Band bottom of a centred rectangular array of antidots with plane group cm

A particle in the infinite continuum has H = −∇²/(4π²) + V. The cell is spanned by perpendicular vectors of lengths 1 and 0.8, with the extra translation (1/2, 1/2). With centres in fractional coordinates, V = 40 in discs of radius 0.08 centred at (1/4, 1/4) and (1/4, 3/4); V = 40 in a disc of radius 0.06 centred at (0, 0.35); and V = 0 elsewhere. Bound its least energy E₀.

Bounds are rounded outwards (lower ones down, upper ones up), and each term in a sum's upper bound is rounded up. Percentage widths come from the printed numbers.

The discs fill f = 4×π×0.08²/0.8 ≈ 0.10053 and 2×π×0.06²/0.8 ≈ 0.02827 of the cell. So ⟨V⟩ ≈ 5.152, its variance is σ² ≈ 179.54, and 0 ≤ E₀ ≤ 5.16. Wave vectors are listed in the reciprocal basis, so exp(2πi G·r) is periodic for integers G = (h, j) with h + j even, and |G|² = h² + 1.5625j². The ground state is periodic, and every wave but the constant has kinetic energy t = |G|² ≥ 2.5625. Temple's bound fails, since 2.5625 doesn't exceed ⟨V⟩. Capping all those t at 2.5625 lowers H to 2.5625 + V minus 2.5625 times the projector on the constant. So E is a lower bound if 2.5625 + V − E is positive, with harmonic mean at least 2.5625. At E = 0.31 that mean is 1/(0.10053/42.2525 + 0.02827/42.2525 + 0.8712/2.2525) ≈ 2.565.

The Fourier coefficients are V(G) = Σ V f F S, where F = 2J₁(x)/x at x = 2π|G| × radius, and S is the mean of exp(−2πi G·r) over the centres. Let w sum |V(G)|² over a set of equivalent G, so that by Parseval the w total σ². Off the constant, H ≥ t, so by the Schur complement any E below 2.5625 with Σ w/(t − E) ≤ ⟨V⟩ − E is a lower bound. Try E = −5.22, with F and w calculated from unrounded values:

G | count | t | x | F | S | w | w/(t + 5.22) ≤
(1, 1) | 4 | 2.5625 | 0.80, 0.60 | 0.921, 0.955 | 0, −0.588 − 0.809i | 4.668 | 0.600
(2, 0) | 2 | 4 | 1.01, 0.75 | 0.879, 0.931 | −1, 1 | 12.3176 | 1.336
(0, 2) | 2 | 6.25 | 1.26, 0.94 | 0.815, 0.893 | −1, −0.309 + 0.951i | 27.62 | 2.409
(2, 2) | 4 | 10.25 | 1.61, 1.21 | 0.709, 0.829 | 1, −0.309 + 0.951i | 29.45 | 1.904
(3, 1) | 4 | 10.5625 | 1.63, 1.23 | 0.702, 0.824 | 0, −0.588 − 0.809i | 3.47 | 0.220
(1, 3) | 4 | 15.0625 | 1.95, 1.46 | 0.594, 0.755 | 0, 0.951 − 0.309i | 2.92 | 0.144
(4, 0) | 2 | 16 | 2.01, 1.51 | 0.573, 0.741 | 1, 1 | 19.75 | 0.931
(4, 2) | 4 | 22.25 | 2.37, 1.78 | 0.444, 0.654 | −1, −0.309 + 0.951i | 18.19 | 0.663

The remaining 61.15, or 34% of σ², has t ≥ 23.0625 and adds at most 2.163. The total, 10.370, is under ⟨V⟩ − E ≥ 10.372, so E₀ ≥ −5.22, which is worse than 0.31, and even than min V.

Now keep all waves below t = Λ, and write [g] for a function's matrix in them. Schur's bound subtracts ([V²] − [V]²)/(Λ − E) from [V]. Capping the kinetic energy at Λ replaces [V] by [1/(Λ + V − E)]⁻¹ − Λ + E, since a positive g is at least [1/g]⁻¹. Either way, E is a lower bound if t plus that matrix has no eigenvalue below E.

waves | Λ | Ritz (upper) | Schur | capped | width/(⟨V⟩ − E₀) | time
1 | 2.56 | 5.16 | −9.61 | 0.31 | 121% | 4 ms
9 | 10.25 | 1.49 | −5.96 | 0.85 | 16% | 4 ms
23 | 22.25 | 1.21 | 0.52 | 1.02 | 4.7% | 5 ms
67 | 56.25 | 1.163 | 1.043 | 1.090 | 1.8% | 13 ms
199 | 160 | 1.140 | 1.120 | 1.123 | 0.42% | 0.1 s
593 | 478 | 1.1359 | 1.1320 | 1.1321 | 0.095% | 2.1 s

So 1.1321 ≤ E₀ ≤ 1.1359. From 67 waves on, the width falls about as Λ^−1.4. The Ritz state has kinetic energy 0.89, and 0.47% and 0.14% of its weight in the two sets of discs, which fill 10% and 2.8%.

Second-order perturbation theory has Σw/t ≈ 1.822 + 3.079 + 4.419 + 2.873 + 0.329 + 0.194 + 1.234 + 0.818, plus at most 2.652. Its energy, in [−12.27, −9.61], is provably too low.

At other strengths:

V scaled by | ⟨V⟩ | capped, one wave | E₀ from 199 waves
−1 | −5.15 | −37.79 | [−27.32, −27.09]
0.25 | 1.29 | 0.26 | [0.695, 0.699]
1 | 5.15 | 0.31 | [1.123, 1.140]
4 | 20.61 | 0.32 | [1.349, 1.408]